A ladder of bounds on the lowest ¹A₁, ³A₁ and ³E levels of HeH₅⁵⁺ (centred trigonal bipyramid, R = 2 bohr)

Two electrons move in the continuum around fixed nuclei: He and H(2) are the poles of a trigonal bipyramid and H(3), H(4) and H(5) its equator, all at a distance R from H(1) at its centre, where R = 2. In atomic units Ĥ = h₁ + h₂ + 1/r₁₂, with h = −∇²/2 − 1/r_H(1) − 2/r_He − 1/r_H(2) − 1/r_H(3) − 1/r_H(4) − 1/r_H(5). Energies omit the nuclear repulsion, 4·1/2 + 2/2 + 3·1/2.8284 + 3·2/2.8284 + 3·1/3.4641 + 2/4 ≈ 7.548. The point group is C3v, with H(1) at (0, 0, −0.29), He at (0, 0, 1.71), H(2) at (0, 0, −2.29) and H(3) at (2.00, 0, −0.29) and the others placed by symmetry. In each of the sectors ¹A₁ (totally symmetric), ³A₁ and ³E (transforming like x), the levels are E₀ ≤ E₁ ≤ …, with each multiplet counted once. Enclose E₀.

Bounds are rounded outwards (lower ones and ρ down, upper ones up). Percentage gaps come from the printed numbers.

The simplest bound unites the centres. With the hydrogen-like g_A = −∇²/2 − 7/r_A, h = (1/7)g_H(1) + (2/7)g_He + (1/7)g_H(2) + (1/7)g_H(3) + (1/7)g_H(4) + (1/7)g_H(5), so dropping the repulsion and filling each g's shells gives at least −49 for singlets (1s²) and −30.625 for triplets (1s 2s). The states of h below −1.25 are counted by the eigenvalues above 1 of its Birman–Schwinger kernel. Expanding that in 1710 Sturmians, with a bound on the rest, shows that eigenvalue number 23 is at most 0.972, so there are only 22: 9×a₁ + 6×e + a₂. Gaussian orbitals |i⟩ approximate those, and 2×e + 3×a₁ more allow for correlation. Bounds on their residuals prove h ≥ Σ eᵢ|i⟩⟨i| − 1.25(1 − P), where P projects on all 29. These are the main ones used below, with their radius about the centre of charge, their mean inverse distance from each kind of centre (which shows where they sit) and their e:

orbital | √⟨r²⟩ | ⟨1/r_H(1)⟩ | ⟨1/r_He⟩ | ⟨1/r_H(2)⟩ | ⟨1/r_H(3)⟩ | e
1a₁ | 1.71 | 0.63 | 1.77 | 0.28 | 0.39 | −3.891
2a₁ | 1.51 | 1.10 | 0.73 | 0.50 | 0.49 | −3.276
1e | 2.02 | 0.59 | 0.43 | 0.37 | 0.58 | −2.638
3a₁ | 2.25 | 0.60 | 0.43 | 1.02 | 0.39 | −2.441
4a₁ | 2.3 | 0.72 | 0.40 | 0.35 | 0.55 | −2.230
2e | 2.4 | 0.46 | 0.55 | 0.31 | 0.43 | −2.002
3e | 2.5 | 0.48 | 0.37 | 0.39 | 0.42 | −1.873

¹A₁ has 12·13/2 (a₁⊗a₁) + 8·9/2 (e⊗e) + 1·2/2 (a₂⊗a₂) = 115 configurations. ³A₁ has 12·11/2 (a₁⊗a₁) + 8·7/2 (e⊗e) = 94 configurations. ³E has 12·8 (a₁⊗e) + 8·7/2 (e⊗e) + 8·1 (e⊗a₂) = 132 configurations. Without repulsion a configuration has its bare energy, the sum of its e. A state with an electron outside P is only known to lie above −3.891 − 1.25 = −5.141, a ceiling on every bound from these orbitals. Bazley's projection restores part of the repulsion: by Cauchy–Schwarz, 1/r₁₂ is at least the operator that is (Q r₁₂ Q)⁻¹ on a set Q of configurations and 0 elsewhere, so that replacement lowers every level.

Alone in Q, a configuration is lifted by 1/⟨r₁₂⟩, which is less than its true ⟨1/r₁₂⟩, while the others stay at their bare energies. The lowest few are:

sector | configuration | bare | ⟨r₁₂⟩ | bare + 1/⟨r₁₂⟩ | ⟨1/r₁₂⟩
¹A₁ | (1a₁)² | −3.891 − 3.891 = −7.782 | 1.295 | −7.01 | 1.09
¹A₁ | 1a₁ 2a₁ | −3.891 − 3.276 = −7.167 | 1.940 | −6.65 | 0.761
¹A₁ | (2a₁)² | −3.276 − 3.276 = −6.552 | 1.923 | −6.03 | 0.710
¹A₁ | 1a₁ 3a₁ | −3.891 − 2.441 = −6.332 | 3.152 | −6.01 | 0.450
³A₁ | 1a₁ 2a₁ | −3.891 − 3.276 = −7.167 | 2.411 | −6.75 | 0.468
³A₁ | 1a₁ 3a₁ | −3.891 − 2.441 = −6.332 | 3.214 | −6.02 | 0.374
³A₁ | 1a₁ 4a₁ | −3.891 − 2.230 = −6.121 | 2.802 | −5.76 | 0.404
³A₁ | 2a₁ 3a₁ | −3.276 − 2.441 = −5.717 | 2.674 | −5.34 | 0.442
³E | 1a₁ 1e | −3.891 − 2.638 = −6.529 | 2.606 | −6.15 | 0.433
³E | 2a₁ 1e | −3.276 − 2.638 = −5.914 | 2.525 | −5.52 | 0.452
³E | 1a₁ 2e | −3.891 − 2.002 = −5.893 | 2.495 | −5.49 | 0.485
³E | 1a₁ 3e | −3.891 − 1.873 = −5.764 | 3.013 | −5.43 | 0.380

With Q made of all configurations of the lowest orbitals (53 s in all), each sector's first two levels are bounded as follows:

orbitals | size of Q in ¹A₁ | E₀ ≥ | E₁ ≥ | size of Q in ³A₁ | E₀ ≥ | E₁ ≥ | size of Q in ³E | E₀ ≥ | E₁ ≥
1 | 1 | −7.167 | −7.010 | 0 | −7.167 | −6.332 | 0 | −6.529 | −5.914
2 | 3 | −7.022 | −6.534 | 1 | −6.753 | −6.332 | 0 | −6.529 | −5.914
4 | 4 | −7.019 | −6.532 | 1 | −6.753 | −6.332 | 2 | −6.146 | −5.893
5 | 7 | −7.017 | −6.517 | 3 | −6.743 | −6.121 | 3 | −6.145 | −5.893
8 | 13 | −7.007 | −6.512 | 7 | −6.738 | −6.005 | 9 | −6.136 | −5.764
12 | 27 | −6.997 | −6.494 | 18 | −6.731 | −5.991 | 21 | −6.133 | −5.512
22 | 67 | −6.993 | −6.489 | 51 | −6.730 | −5.987 | 75 | −6.127 | −5.503
26 | 82 | −6.988 | −6.484 | 64 | −6.729 | −5.987 | 108 | −6.124 | −5.500
29 | 115 | −6.973 | −6.461 | 94 | −6.724 | −5.984 | 132 | −6.123 | −5.499

For a normalized ψ of K symmetrized correlated Gaussians, λ = ⟨Ĥ⟩ is an upper bound and r = (Ĥ − λ)ψ is the residual. If λ < ρ ≤ E₁, then (Ĥ − E₀)(Ĥ − ρ) ≥ 0, which gives Temple's E₀ ≥ λ − ‖r‖²/(ρ − λ). Even with half its kinetic energy, h is certified to stay above −7.5. So with T the electrons' kinetic energy and any s > 0, Ĥ + c ≥ (T + s)/2 for c = 15 + s/2. Dividing the product by Ĥ + c discounts the residual's short wavelengths, and gives the weighted bound E₀ ≥ λ − μ(ρ + c)/(ρ − λ) for a certified μ ≥ 2⟨r|(T + s)⁻¹|r⟩. Both norms are rounded up far enough to cover the rounding of λ.

¹A₁ has ρ = −6.461, s = 5 and c = 17.5:

K | λ | ‖r‖² | μ | Temple's bound | weighted bound | seconds
2 | −6.771 | 5.06 | 0.192 | −23.1 | −13.609 | 0.1
4 | −6.859 | 3.88 | 0.0888 | −16.61 | −9.322 | 0.3
8 | −6.909 | 2.78 | 0.0473 | −13.12 | −8.075 | 0.5
16 | −6.932 | 1.91 | 0.0158 | −10.99 | −7.303 | 1.5
32 | −6.9391 | 1.08 | 0.00392 | −9.20 | −7.0297 | 4.9
64 | −6.9407 | 0.475 | 0.000563 | −7.931 | −6.9537 | 19
128 | −6.94101 | 0.207 | 7.41×10⁻⁵ | −7.373 | −6.94272 | 71

In the last row ρ − λ = 0.48001, so the weighted bound subtracts 7.41×10⁻⁵·11.039/0.48001 ≤ 0.00171.

³A₁ has ρ = −5.984, s = 5 and c = 17.5:

K | λ | ‖r‖² | μ | Temple's bound | weighted bound | seconds
2 | −6.571 | 5.21 | 0.174 | −15.45 | −9.985 | 0.2
4 | −6.658 | 3.74 | 0.0662 | −12.21 | −7.790 | 0.5
8 | −6.694 | 2.62 | 0.0313 | −10.39 | −7.202 | 1
16 | −6.709 | 1.68 | 0.0111 | −9.03 | −6.886 | 2.1
32 | −6.7154 | 0.890 | 0.00230 | −7.94 | −6.7517 | 6.7
64 | −6.71646 | 0.371 | 0.000374 | −7.223 | −6.72235 | 21
128 | −6.716605 | 0.214 | 4.96×10⁻⁵ | −7.009 | −6.717385 | 73

In the last row ρ − λ = 0.732605, so the weighted bound subtracts 4.96×10⁻⁵·11.516/0.732605 ≤ 0.000780.

³E has ρ = −5.499, s = 5 and c = 17.5:

K | λ | ‖r‖² | μ | Temple's bound | weighted bound | seconds
2 | −5.969 | 4.67 | 0.170 | −15.91 | −10.310 | 0.2
4 | −6.062 | 3.52 | 0.0643 | −12.32 | −7.433 | 0.4
8 | −6.093 | 2.06 | 0.0239 | −9.57 | −6.576 | 1.0
16 | −6.108 | 1.39 | 0.00865 | −8.40 | −6.279 | 2.5
32 | −6.1124 | 0.749 | 0.00201 | −7.34 | −6.1518 | 5.7
64 | −6.11333 | 0.393 | 0.000418 | −6.754 | −6.12150 | 20
128 | −6.11351 | 0.157 | 7.28×10⁻⁵ | −6.369 | −6.11494 | 75

In the last row ρ − λ = 0.61451, so the weighted bound subtracts 7.28×10⁻⁵·12.001/0.61451 ≤ 0.00143.

Here are the lower bounds together. In brackets is each one's gap to the best upper bound, relative to the ionization energy (the ion's ground energy, from a separate trial function, less this level's upper bound: −3.890 + 6.941 = 3.051 for ¹A₁, −3.890 + 6.716 = 2.826 for ³A₁, −3.890 + 6.113 = 2.223 for ³E).

method | ¹A₁ | ³A₁ | ³E
united centres | −49 (1379%) | −30.625 (846%) | −30.625 (1103%)
bare | −7.782 (28%) | −7.167 (16%) | −6.529 (19%)
Bazley, one configuration | −7.167 (7.4%) | −6.753 (1.3%) | −6.146 (1.5%)
Bazley, 29 orbitals | −6.973 (1.0%) | −6.724 (0.26%) | −6.123 (0.43%)
Temple | −7.373 (14%) | −7.009 (10%) | −6.369 (11%)
weighted | −6.94272 (0.056%) | −6.717385 (0.028%) | −6.11494 (0.064%)
E₀ ∈ | [−6.94272, −6.94101] | [−6.717385, −6.716605] | [−6.11494, −6.11351]

³A₁ − ¹A₁ is in [0.223625, 0.226115], and the first row whose bound on ³A₁ proves that order is "Bazley, one configuration". ³E − ¹A₁ is in [0.82607, 0.82921], and the first row whose bound on ³E proves that order is "bare". Adding at least 7.548 for the centres puts ¹A₁ above 0.605, at least 3.452 above separated ground-state He + H⁺ + H⁺ + H⁺ + H⁺ + H⁺ (at most −(2 − 5/16)² ≤ −2.847, by a screened 1s² trial function). Adding at least 7.548 for the centres puts ³A₁ above 0.830, at least 3.330 above separated ground-state He⁺ + H + H⁺ + H⁺ + H⁺ + H⁺ (−2 − 1/2 = −2.5). The lowest triplet is ³A₁, as the same methods give ³E ≥ −6.11494 and at least −5.141 in every other sector. The last trial functions have these means, which are not bounds (Σ runs over the electrons, and equivalent centres are averaged):

state | kinetic energy | r₁₂ | 1/r₁₂ | Σ1/r_H(1) | Σ1/r_He | Σ1/r_H(2) | Σ1/r_H(3)
¹A₁ | 2.460 | 2.03 | 0.633 | 1.583 | 2.598 | 0.698 | 0.852
³A₁ | 2.844 | 2.60 | 0.430 | 1.649 | 2.454 | 0.831 | 0.868
³E | 2.617 | 2.80 | 0.395 | 1.173 | 2.195 | 0.656 | 0.969